Two-sided bounds on the π ionization energies of 4-aminophenol

4-Aminophenol, C₆H₇NO, is the planar ring C(OH)–CH–CH–C(NH₂)–CH–CH, numbered 1 to 6 in that order, with O7 on C1 and N8 on C4. The ring atoms lie on a circle in the yz plane, with z pointing from its centre to C1 and numbers increasing from +z towards +y, and outside bonds are radial (120° angles within substituents, O–H turned towards the next ring atom). It has C1–C2 = 1.41, C2–C3 = 1.40, C3–C4 = 1.41, C4–C5 = 1.41, C5–C6 = 1.40, C6–C1 = 1.39, C1–O7 = 1.36, C4–N8 = 1.39, O–H = 0.97, C–H = 1.09 and N–H = 1.01 Å. Ĥ is the Coulomb Hamiltonian of 10 π electrons (48 more are frozen) in 8 orbitals: π₁² π₂² π₃² π₄² π₅² of Hartree–Fock (RHF) in cc-pVDZ, and the 3 virtual π combinations closest to the STO-3G space. Its rounded integrals define a finite-basis problem, not the continuum one. Energies are in eV, with totals counted from E(RHF) = −360.609 Eh. The Fock levels are π₁ −15.59 (59% on O7), π₂ −13.96 (34% on N8), π₃ −11.32 (39% on N8), π₄ −9.10, π₅ −7.09, π₆ 6.52 (28% on C2), π₇ 7.40 (34% on C4) and π₈ 12.96 (19% on C4). Percentages are uncertified weights of orbitals on atoms and, below, of vectors in excitations i → a of the RHF determinant (only the largest are listed).

ψ is the lowest of 1176 ¹A′ states (in Cs). Bound the vertical ionization energies I₁ ≤ I₂ ≤ …, counted within each symmetry, to ²A″ states of C₆H₇NO⁺ in the same orbitals, with trial spaces of up to n + 1 holes and n particles (1h, 2h1p, …) and sharp floors under higher levels. Bounds are rounded outwards. Widths are taken from the printed bounds; other table entries, intermediate steps and diagnostics use unrounded values.

As exceptions, the intervals for I + ε and comparisons between bounds come from the printed numbers. In the tables, the Ritz value θ₁ is an upper bound, and so is rounded up.

A converged Temple bound fixes ψ's energy at −1.7935. Counted from there, Ritz values θ_j are upper bounds on I_j. Let W be the Gram matrix of their residuals, with W₁₁ = σ₁². Let β_m be level m + 1, rounded down after an untimed diagonalization and proved by a Cholesky factorization, so that I_(m+1) ≥ β_m. If θ_m < β_m, the eigenvalues of the m×m matrix θ_j δ_jk − W_jk/√((β_m − θ_j)(β_m − θ_k)) are lower bounds on I₁ to I_m (Lehmann; Temple for m = 1).

²A″ has 2352 states, beginning with 90% π₅ hole, 88% π₄ hole, 79% π₃ hole and 56% π₂ hole, and β₁ = 8.90, β₂ = 10.32 and β₃ = 12.51. The bare π₅ hole has θ = 7.087 + 1.793, and 30% of its variance is from 2h1p terms; its largest part is 12% π₄² π₅ → π₆². At 3h2p, θ₁ = 7.097, θ₂ = 8.996, W₁₁ = 3.364, W₂₂ = 3.313 and |W₁₂| = 0.003667. Temple gives I₁ ≥ 7.097 − 3.364/(8.90 − 7.097) ≈ 5.23. For m = 2 the diagonal is 7.097 − 3.364/3.223 = 6.05 and 8.996 − 3.313/1.324 = 6.49, and the coupling 0.003667/√(3.223×1.324) = 0.00178, so I₁ ≥ 6.05 and I₂ ≥ 6.49.
space | size | ms | θ₁ | σ₁ | I₁ ≥ (m = 1) | I₁ ≥ (m = 2) | I₁ ≥ (m = 3) | I₂ without β₁ | I₃ without β₂
1h | 5 | 28 | 8.88 | 6.20 | −1910 | – | – | ≤ 10.90 | ≤ 13.12
2h1p | 80 | 29 | 8.20 | 5.24 | −30.72 | −66.12 | −30.32 | [−0.16, 9.99] | [1.85, 11.78]
3h2p | 470 | 51 | 7.10 | 1.83 | 5.23 | 6.05 | 6.45 | [7.94, 9.00] | [8.05, 10.48]
4h3p | 1280 | 590 | 7.05 | 1.15 | 6.32 | 6.63 | 6.79 | [8.65, 8.93] | [9.47, 10.38]
5h4p | 2027 | 2600 | 7.0125 | 0.207 | 6.9896 | 6.9994 | 7.0046 | [8.8971, 8.9045] | [10.297, 10.332]
6h5p | 2312 | 3800 | 7.0120 | 0.101 | 7.0065 | 7.0088 | 7.0100 | [8.9035, 8.9041] | [10.3208, 10.3303]
At 5h4p, m = 3 is 2.9 times as tight as Temple.

The best bounds, including those from β, compare with Koopmans' theorem (ε is the Fock level, as rounded) as follows, for the distinct tabulated levels enclosed to within 2 eV:
state | largest part | I | width/I | Koopmans' −ε | I + ε
1 ²A″ | 90% π₅ hole | [7.0100, 7.0120] | 0.029% | 7.09 | [−0.0800, −0.0780]
2 ²A″ | 88% π₄ hole | [8.9035, 8.9041] | 0.0067% | 9.10 | [−0.1965, −0.1959]
3 ²A″ | 79% π₃ hole | [10.3208, 10.3303] | 0.092% | 11.32 | [−0.9992, −0.9897]